From DQ towards DQG, one inequality at a time: LiBH with B–H at 1.5 Å, (3e, 6o)

The model geometry is linear, with these bond lengths in Å: Li–B 2.07; B–H 1.22. From there B–H is set to 1.5 Å, the pieces moving rigidly. H is the Coulomb Hamiltonian of 3 electrons in the 6 natural orbitals of a ²B₂ CASSCF/6-31G solution, with 3 inner orbitals (3 a₁) kept full. This finite model is defined by its integrals in double precision, and its lower bounds say nothing about the continuum.

Orbitals (C2v labels; main atomic weights; outer means beyond the valence shells):
1 (a₁): σ(B–H); H 1s 52%, B 2p 38%
2 (b₂): B 2pπ
3 (a₁): σ*(B–H); H 1s 48%, B 2p 37%
4 (b₂): partly outer B pπ
5 (a₁): outer H sσ
6 (b₁): B 2pπ

The determinant Φ with occupations |210000⟩ and unpaired spins up lies at −32.5609 hartree. E is H's lowest doublet eigenvalue, in millihartree (mEh) from there, and −E will be called the correlation energy. Starting from the DQ lower bound, how much does each short violated inequality of type G buy?

Energy bounds are rounded outwards (lower ones down, upper ones up). The gaps and percentages that follow come from the printed numbers.

⟨H⟩ is linear in the one- and two-electron density matrices (the moments), so its minimum under conditions that every state obeys is a lower bound, here certified in interval arithmetic. The minimizing moments are called the optimum. With annihilators a, occupations n = a†a and their total N, ⟨B†B⟩ ≥ 0 for any linear combination B of monomials aa (D), a†a† (Q) or a†a (G). With S_z = S = 1/2, the sum rules are ⟨X(N↑ − 2)⟩ = ⟨X(N↓ − 1)⟩ = ⟨XS₊⟩ = 0 for X = 1 or a†a.

Full CI (22 ²B₂ functions) gives a state Ψ with the leading weights |210000⟩ 0.974, |012000⟩ 0.017, |101100⟩ 0.0031, |111000⟩ 0.0026, |010020⟩ 0.0013, |100110⟩ 0.0013 and occupations 1.954, 0.996, 0.041, 0.005, 0.004, 0.001. Ψ proves E ≤ −29.0242 and is numerically exact, so a lower bound's gap to that is its own slack. DQ gives E ≥ −41.42, a gap of 43% of the correlation energy, and DQG gives E ≥ −29.1489 (0.43%, in 0.1 s). Each step below finds a few monomials that expose a violation in the last optimum, imposes the condition on all their combinations (a small block of its matrix), and minimizes again. Progress is given as a share of the way from DQ to DQG. Moments are uncertified, and those of the DQ optimum include the occupations 1.942, 0.977, 0.049, 0.022, 0.006, 0.003.

Step 1. The optimum violates G on orbitals 1 [σ(B–H)], 2 [B 2pπ], 3 [σ*(B–H)] and 4 [partly outer B pπ]. Take B₁ = a†₃↑a₁↑, B₂ = a†₁↓a₃↓ and B₃ = a†₂↑a₄↑.
rounded mean of | Ψ | DQ
B₁†B₁ = n₁↑(1−n₃↑) = n₁↑ − n₁↑n₃↑ | 0.977 | 0.972
B₂†B₂ = (1−n₁↓)n₃↓ = n₃↓ − n₁↓n₃↓ | 0.020 | 0.024
B₃†B₃ = (1−n₂↑)n₄↑ = n₄↑ − n₂↑n₄↑ | 0.004 | 0.022
B₁†B₂ = a†₁↑a₃↑a†₁↓a₃↓ = a†₁↑a†₁↓a₃↓a₃↑ | −0.130 | −0.154
B₁†B₃ = a†₁↑a₃↑a†₂↑a₄↑ = a†₁↑a†₂↑a₄↑a₃↑ | 0.031 | 0.140
B₂†B₃ = a†₃↓a₁↓a†₂↑a₄↑ = −a†₂↑a†₃↓a₄↑a₁↓ | −0.004 | 0.000
For B = B₁ + 3B₂ − 3B₃, the last column gives ⟨B†B⟩ = 0.972 + 9×0.024 + 9×0.022 − 6×0.154 − 6×0.140 − 18×0.000 = −0.378, against 0.299 in Ψ. Then E ≥ −38.43, up by 2.99, and 24% of the way.

Step 2. The optimum violates G on orbitals 1 [σ(B–H)], 2 [B 2pπ], 3 [σ*(B–H)] and 4 [partly outer B pπ]. Take B₁ = a†₃↓a₁↓, B₂ = a†₁↑a₃↑ and B₃ = a†₂↑a₄↑.
rounded mean of | Ψ | after step 1
B₁†B₁ = n₁↓(1−n₃↓) = n₁↓ − n₁↓n₃↓ | 0.976 | 0.971
B₂†B₂ = (1−n₁↑)n₃↑ = n₃↑ − n₁↑n₃↑ | 0.019 | 0.019
B₃†B₃ = (1−n₂↑)n₄↑ = n₄↑ − n₂↑n₄↑ | 0.004 | 0.019
B₁†B₂ = a†₁↓a₃↓a†₁↑a₃↑ = a†₁↑a†₁↓a₃↓a₃↑ | −0.130 | −0.136
B₁†B₃ = a†₁↓a₃↓a†₂↑a₄↑ = a†₁↓a†₂↑a₄↑a₃↓ | 0.043 | 0.111
B₂†B₃ = a†₃↑a₁↑a†₂↑a₄↑ = −a†₂↑a†₃↑a₄↑a₁↑ | −0.006 | 0.009
For B = B₁ + 3B₂ − 3B₃, the last column gives ⟨B†B⟩ = 0.971 + 9×0.019 + 9×0.019 − 6×0.136 − 6×0.111 − 18×0.009 = −0.331, against 0.253 in Ψ. Then E ≥ −37.16, up by 1.27, and 35% of the way.

Step 3. The optimum violates G on orbitals 1 [σ(B–H)], 2 [B 2pπ], 3 [σ*(B–H)] and 4 [partly outer B pπ]. Take B₁ = a†₄↑a₂↑, B₂ = a†₃↑a₁↑ and B₃ = a†₁↓a₃↓.
rounded mean of | Ψ | after step 2
B₁†B₁ = n₂↑(1−n₄↑) = n₂↑ − n₂↑n₄↑ | 0.994 | 0.981
B₂†B₂ = n₁↑(1−n₃↑) = n₁↑ − n₁↑n₃↑ | 0.977 | 0.975
B₃†B₃ = (1−n₁↓)n₃↓ = n₃↓ − n₁↓n₃↓ | 0.020 | 0.020
B₁†B₂ = a†₂↑a₄↑a†₃↑a₁↑ = −a†₂↑a†₃↑a₄↑a₁↑ | −0.006 | −0.008
B₁†B₃ = a†₂↑a₄↑a†₁↓a₃↓ = a†₁↓a†₂↑a₄↑a₃↓ | 0.043 | 0.095
B₂†B₃ = a†₁↑a₃↑a†₁↓a₃↓ = a†₁↑a†₁↓a₃↓a₃↑ | −0.130 | −0.130
For B = B₁ − B₂ − 7B₃, the last column gives ⟨B†B⟩ = 0.981 + 0.975 + 49×0.020 + 2×0.008 − 14×0.095 − 14×0.130 = −0.198, against 0.541 in Ψ. Then E ≥ −36.20, up by 0.96, and 43% of the way.

Step 4. The optimum violates G on orbitals 1 [σ(B–H)] and 6 [B 2pπ]. Take B₁ = a†₆↓a₁↓ and B₂ = a†₁↑a₆↑.
rounded mean of | Ψ | after step 3
B₁†B₁ = n₁↓(1−n₆↓) = n₁↓ − n₁↓n₆↓ | 0.9756 | 0.9690
B₂†B₂ = (1−n₁↑)n₆↑ = n₆↑ − n₁↑n₆↑ | 0.0006 | 0.0001
B₁†B₂ = a†₁↓a₆↓a†₁↑a₆↑ = a†₁↑a†₁↓a₆↓a₆↑ | −0.0235 | −0.0479
In the last column the cross term's size exceeds the Cauchy–Schwarz limit √(0.9690×0.0001) = 0.0098. For B = B₁ + 13B₂, ⟨B†B⟩ = 0.9690 + 169×0.0001 − 26×0.0479 = −0.2595, against 0.4660 in Ψ. Then E ≥ −36.17, up by 0.03, and 43% of the way.

Step 5. The optimum violates G on orbitals 1 [σ(B–H)], 2 [B 2pπ], 4 [partly outer B pπ] and 5 [outer H sσ]. Take B₁ = a†₄↑a₂↑, B₂ = a†₅↑a₁↑ and B₃ = a†₁↓a₅↓.
rounded mean of | Ψ | after step 4
B₁†B₁ = n₂↑(1−n₄↑) = n₂↑ − n₂↑n₄↑ | 0.994 | 0.983
B₂†B₂ = n₁↑(1−n₅↑) = n₁↑ − n₁↑n₅↑ | 0.979 | 0.977
B₃†B₃ = (1−n₁↓)n₅↓ = n₅↓ − n₁↓n₅↓ | 0.002 | 0.004
B₁†B₂ = a†₂↑a₄↑a†₅↑a₁↑ = −a†₂↑a†₅↑a₄↑a₁↑ | 0.001 | −0.001
B₁†B₃ = a†₂↑a₄↑a†₁↓a₅↓ = −a†₁↓a†₂↑a₅↓a₄↑ | −0.026 | −0.061
B₂†B₃ = a†₁↑a₅↑a†₁↓a₅↓ = a†₁↑a†₁↓a₅↓a₅↑ | −0.036 | −0.063
For B = B₁ + B₂ + 12B₃, the last column gives ⟨B†B⟩ = 0.983 + 0.977 + 144×0.004 − 2×0.001 − 24×0.061 − 24×0.063 = −0.442, against 0.775 in Ψ. Then E ≥ −34.52, up by 1.65, and 56% of the way.

Step 6. The optimum violates G on orbitals 1 [σ(B–H)], 2 [B 2pπ] and 5 [outer H sσ]. Take B₁ = a†₂↑a₁↓ and B₂ = a†₂↑a₅↓.
rounded mean of | Ψ | after step 5
B₁†B₁ = n₁↓(1−n₂↑) = n₁↓ − n₁↓n₂↑ | 0.0015 | 0.0049
B₂†B₂ = (1−n₂↑)n₅↓ = n₅↓ − n₂↑n₅↓ | 0.0007 | 0.0019
B₁†B₂ = (1 − n₂↑)a†₁↓a₅↓ | −0.0001 | −0.0059
In the last column the cross term's size exceeds the Cauchy–Schwarz limit √(0.0049×0.0019) = 0.0031. For B = B₁ + B₂, ⟨B†B⟩ = 0.0049 + 0.0019 − 2×0.0059 = −0.0050, against 0.0020 in Ψ. Then E ≥ −34.43, up by 0.09, and 57% of the way.

Step 7. The optimum violates G on orbitals 1 [σ(B–H)], 2 [B 2pπ], 3 [σ*(B–H)] and 4 [partly outer B pπ]. Take B₁ = a†₄↑a₁↓ and B₂ = a†₂↑a₃↓.
rounded mean of | Ψ | after step 6
B₁†B₁ = n₁↓(1−n₄↑) = n₁↓ − n₁↓n₄↑ | 0.9740 | 0.9662
B₂†B₂ = (1−n₂↑)n₃↓ = n₃↓ − n₂↑n₃↓ | 0.0020 | 0.0020
B₁†B₂ = a†₁↓a₄↑a†₂↑a₃↓ = −a†₁↓a†₂↑a₄↑a₃↓ | −0.0432 | −0.0623
In the last column the cross term's size exceeds the Cauchy–Schwarz limit √(0.9662×0.0020) = 0.0440. For B = B₁ + 11B₂, ⟨B†B⟩ = 0.9662 + 121×0.0020 − 22×0.0623 = −0.1624, against 0.2656 in Ψ. Then E ≥ −34.34, up by 0.09, and 58% of the way.

Step 8. The optimum violates G on orbitals 1 [σ(B–H)], 2 [B 2pπ], 3 [σ*(B–H)] and 4 [partly outer B pπ]. Take B₁ = a†₄↑a₂↑, B₂ = a†₃↓a₁↓ and B₃ = a†₁↑a₃↑.
rounded mean of | Ψ | after step 7
B₁†B₁ = n₂↑(1−n₄↑) = n₂↑ − n₂↑n₄↑ | 0.9937 | 0.9809
B₂†B₂ = n₁↓(1−n₃↓) = n₁↓ − n₁↓n₃↓ | 0.9756 | 0.9692
B₃†B₃ = (1−n₁↑)n₃↑ = n₃↑ − n₁↑n₃↑ | 0.0189 | 0.0193
B₁†B₂ = a†₂↑a₄↑a†₃↓a₁↓ = −a†₂↑a†₃↓a₄↑a₁↓ | −0.0040 | −0.0064
B₁†B₃ = a†₂↑a₄↑a†₁↑a₃↑ = a†₁↑a†₂↑a₄↑a₃↑ | 0.0307 | 0.0778
B₂†B₃ = a†₁↓a₃↓a†₁↑a₃↑ = a†₁↑a†₁↓a₃↓a₃↑ | −0.1301 | −0.1282
For B = B₁ − B₂ − 9B₃, the last column gives ⟨B†B⟩ = 0.9809 + 0.9692 + 81×0.0193 + 2×0.0064 − 18×0.0778 − 18×0.1282 = −0.1818, against 0.6138 in Ψ. Then E ≥ −34.08, up by 0.26, and 60% of the way.

Step 9. The optimum violates G on orbitals 1 [σ(B–H)] and 5 [outer H sσ]. Take B₁ = a†₁↑a₅↓ and B₂ = a†₁↑a₁↓.
rounded mean of | Ψ | after step 8
B₁†B₁ = (1−n₁↑)n₅↓ = n₅↓ − n₁↑n₅↓ | 0.0014 | 0.0035
B₂†B₂ = (1−n₁↑)n₁↓ = n₁↓ − n₁↑n₁↓ | 0.0020 | 0.0003
B₁†B₂ = (1 − n₁↑)a†₅↓a₁↓ | 0.0001 | 0.0032
In the last column the cross term's size exceeds the Cauchy–Schwarz limit √(0.0035×0.0003) = 0.0010. For B = B₁ − B₂, ⟨B†B⟩ = 0.0035 + 0.0003 − 2×0.0032 = −0.0026, against 0.0032 in Ψ. Then E ≥ −34.01, up by 0.07, and 60% of the way.

Step 10. The optimum violates G on orbitals 1 [σ(B–H)], 2 [B 2pπ], 4 [partly outer B pπ] and 5 [outer H sσ]. Take B₁ = a†₄↑a₂↑, B₂ = a†₅↓a₁↓ and B₃ = a†₁↑a₅↑.
rounded mean of | Ψ | after step 9
B₁†B₁ = n₂↑(1−n₄↑) = n₂↑ − n₂↑n₄↑ | 0.9937 | 0.9852
B₂†B₂ = n₁↓(1−n₅↓) = n₁↓ − n₁↓n₅↓ | 0.9756 | 0.9681
B₃†B₃ = (1−n₁↑)n₅↑ = n₅↑ − n₁↑n₅↑ | 0.0019 | 0.0030
B₁†B₂ = a†₂↑a₄↑a†₅↓a₁↓ = −a†₂↑a†₅↓a₄↑a₁↓ | 0.0007 | −0.0013
B₁†B₃ = a†₂↑a₄↑a†₁↑a₅↑ = −a†₁↑a†₂↑a₅↑a₄↑ | −0.0240 | −0.0497
B₂†B₃ = a†₁↓a₅↓a†₁↑a₅↑ = a†₁↑a†₁↓a₅↓a₅↑ | −0.0356 | −0.0507
For B = B₁ + B₂ + 14B₃, the last column gives ⟨B†B⟩ = 0.9852 + 0.9681 + 196×0.0030 − 2×0.0013 − 28×0.0497 − 28×0.0507 = −0.2725, against 0.6743 in Ψ. Then E ≥ −33.32, up by 0.69, and 66% of the way.

Some later steps, taken in the same way:
step | type | the block's lowest eigenvalue | E ≥ | of the way | gap over −E
15 | G | −0.0017 | −32.78 | 70% | 13%
20 | G | −0.00090 | −32.64 | 72% | 12%
30 | G | −0.00040 | −32.40 | 74% | 12%
40 | G | −0.00010 | −32.35 | 74% | 11%

At step 10, withdrawing the block of step 1, 2, 3, 4, 5, 6, 7, 8, 9 or 10 would cost 0.71, 0.36, 1.14, 0.01, 1.11, 0.05, 0.09, 0.26, 0.06 or 0.69 mEh. After step 40, the whole matrix still has an eigenvalue of −0.010 in G.